Five neutrons in the 0j15/2 shell with a delta force: bounds on the lowest I = 3/2 level

Five neutrons occupy one j = 15/2 orbit, a finite basis of 16 states. In MeV,
H = −2 n₀ − 0.49 n₂ − 0.27 n₄ − 0.18 n₆ − 0.13 n₈ − 0.09 n₁₀ − 0.06 n₁₂ − 0.04 n₁₄,
where n_J counts the pairs of angular momentum J = 0, 2, …, 14. The pair energies are those of an attractive contact force, scaled and rounded. Bound E, the lowest of the four levels with total spin I = 3/2.

Bounds are rounded outwards (lower ones down, upper ones up), and the certificate's collected terms down. Gaps and percentages come from the printed numbers.

⟨H⟩ depends only on the mean n_J ≥ 0, so minimizing it under any conditions that every state obeys bounds E from below. There are 5·4/2 = 10 pairs, so E ≥ 10·(−2) = −20. Written as a sum over pairs, I² fixes X = 6 n₂ + 20 n₄ + 42 n₆ + 72 n₈ + 110 n₁₀ + 156 n₁₂ + 210 n₁₄ at I(I + 1) + 5·3·j(j + 1) = 15/4 + 3825/4 = 960. These sum rules give −11.04, at n₀ = 38/7 and n₁₄ = 32/7.

The square of the rank-k multipole operator (k = 2, …, 15) can't be negative. Recoupled into pairs, it is G_k = 5 + 2 Σ R_k(J) n_J ≥ 0, with R_k(J) = −16{15/2 15/2 J; 15/2 15/2 k} (a 6j symbol). With v particles unpaired (the seniority), the quasi-spin Casimir gives n₀ = (5 − v)(13 − v)/32. The levels divide into 1 with v = 3 and 3 with v = 5, so n₀ ≤ 5/8.

Of these 15 inequalities the minimum violates eight. Each step imposes the violated one that raises the bound most. Only the closest runners-up are named, and bounds come from the unrounded minima.
1. Imposing n₀ ≤ 5/8 gives E ≥ −3.86, at n₀ = 5/8, n₂ ≈ 4.945 and n₁₄ ≈ 4.430. In its place, G₁₅ (which was −5.9) would give −5.63, G₇ (which was −7.4) would give −6.61 and G₃ (which was −8.4) would give −6.86.
2. G₁₅ ≈ 5 − 2 n₀ − 1.3725 n₂ − 0.5635 n₄ − 0.1342 n₆ − 0.0175 n₈ − 0.0011 n₁₀ − 3×10⁻⁵ n₁₂ − 2×10⁻⁷ n₁₄ is −3.04 there. Imposing G₁₅ ≥ 0 gives E ≥ −3.15, at n₀ = 5/8, n₂ ≈ 2.4341, n₆ ≈ 3.0487 and n₁₄ ≈ 3.8921. In its place, G₃ (which was −6.0) would give −3.24 and G₅ (which was −3.9) would give −3.62.
3. G₃ = 5 − (881790 n₀ + 642694 n₂ + 194470 n₄ − 236642 n₆ − 400722 n₈ − 164970 n₁₀ + 294294 n₁₂ + 248430 n₁₄)/440895 is −0.355 there. Imposing G₃ ≥ 0 gives E ≥ −3.15, at n₀ = 5/8, n₂ ≈ 2.50, n₆ ≈ 2.23, n₈ ≈ 0.893 and n₁₄ ≈ 3.75.
4. G₅ = 5 − (25194 n₀ + 9386 n₂ − 8758 n₄ − 7462 n₆ + 6738 n₈ + 4914 n₁₀ − 9438 n₁₂ + 11154 n₁₄)/12597 is −0.59 there. Imposing G₅ ≥ 0 gives E ≥ −3.13, at n₀ = 5/8, n₂ ≈ 2.39, n₆ ≈ 2.75, n₈ ≈ 0.435 and n₁₄ ≈ 3.80.
Now all 15 hold, and G₁₅ is no longer tight. For a certificate, subtract the conditions with rounded multipliers, collect terms, and give all 10 pairs the lowest coefficient:
H ≥ H − 1.4 (5/8 − n₀) − 0.099 G₃ − 0.036 G₅ − 0.0018 (X − 960)
≥ 0.1780 − 0.3300 n₀ − 0.3297 n₂ − 0.2874 n₄ − 0.3301 n₆ − 0.3304 n₈ − 0.3110 n₁₀ − 0.3017 n₁₂ − 0.3304 n₁₄
≥ 0.1780 − 10·0.3304 ≥ −3.13.
Leaving out one group at a time, the linear program falls to −5.00 without seniority and to −3.86 without the odd-rank G_k, and can spare the even-rank G_k.

Trial states in this sector bound E from above. One of greatest G₂, with n_J ≈ 0.03, 0.92, 1.59, 1.27, 1.89, 1.15, 0.99, 2.15, gives E ≤ −1.65. The best I = 3/2 vector in 188 determinants (50 ms), with n_J ≈ 0.62, 0.27, 0.38, 1.89, 2.21, 2.09, 0.91, 1.62, gives E ≤ −2.42. (The state of seniority 3 does as well, to two decimals.) The best vector's excess of 0.71 MeV over −3.13 comes from the certificate's terms (multiplier times value in the unrounded state), led by 0.099·5.47 for G₃ (76%), 0.036·2.18 for G₅ (11%), 0.0194·2.09 for n₁₀ (6%), 0.0287·0.914 for n₁₂ (4%) and 0.043·0.382 for n₄ (2%). The other 1% is rounding and smaller terms.

For O of the form a†a†a† (T1) or a†a†a (T2), the three-body terms of O†O + OO† ≥ 0 cancel, which leaves 40 matrix conditions on the n_J, of size ≤ 8. Step 4 violates 20, above all T2 at rank 9/2. That one implies −84 n₀ − 26 n₂ + 93 n₄ + 65 n₆ − n₈ + 16 n₁₀ + 105 n₁₂ − 55 n₁₄ ≥ 0, where step 4 has −145, and this cut alone gives −3.05. With all 40, a minimum (uncertified) has n_J ≈ 0.63, 1.80, 0.71, 1.48, 1.12, 0.53, 0.96, 2.78.
conditions | E ≥ | gap | time
sum rules | −11.04 | 791% | <1 ms
linear program | −3.13 | 65% | 2 ms
+ T1 | −3.13 | 65% | 30 ms
+ T2 | −2.96 | 50% | 90 ms
Gaps to the upper bound are shares of the 1.09 MeV of binding below −1.33, the mean energy of all states. So −2.96 ≤ E ≤ −2.42 MeV, with the lower bound from the T2 row, whose own certificate isn't printed.

Nearby spins have these numbers of levels, two lower bounds and upper bound.
I | levels | linear program | + T1, T2 | E ≤
1/2 | 2 | −2.26 | −2.05 | −1.59
3/2 | 4 | −3.13 | −2.96 | −2.42
5/2 | 6 | −3.12 | −2.95 | −2.43
7/2 | 8 | −3.11 | −2.94 | −2.47
9/2 | 9 | −3.09 | −2.92 | −2.51
11/2 | 11 | −3.07 | −2.90 | −2.68
13/2 | 11 | −3.05 | −2.88 | −2.80
15/2 | 13 | −4.20 | −4.12 | −3.99
The ground state lies at or below −3.99. Run on all 27 possible spins, listed or not, the linear program proves that it has I = 15/2, the least bound among the rest being −3.13 at I = 3/2.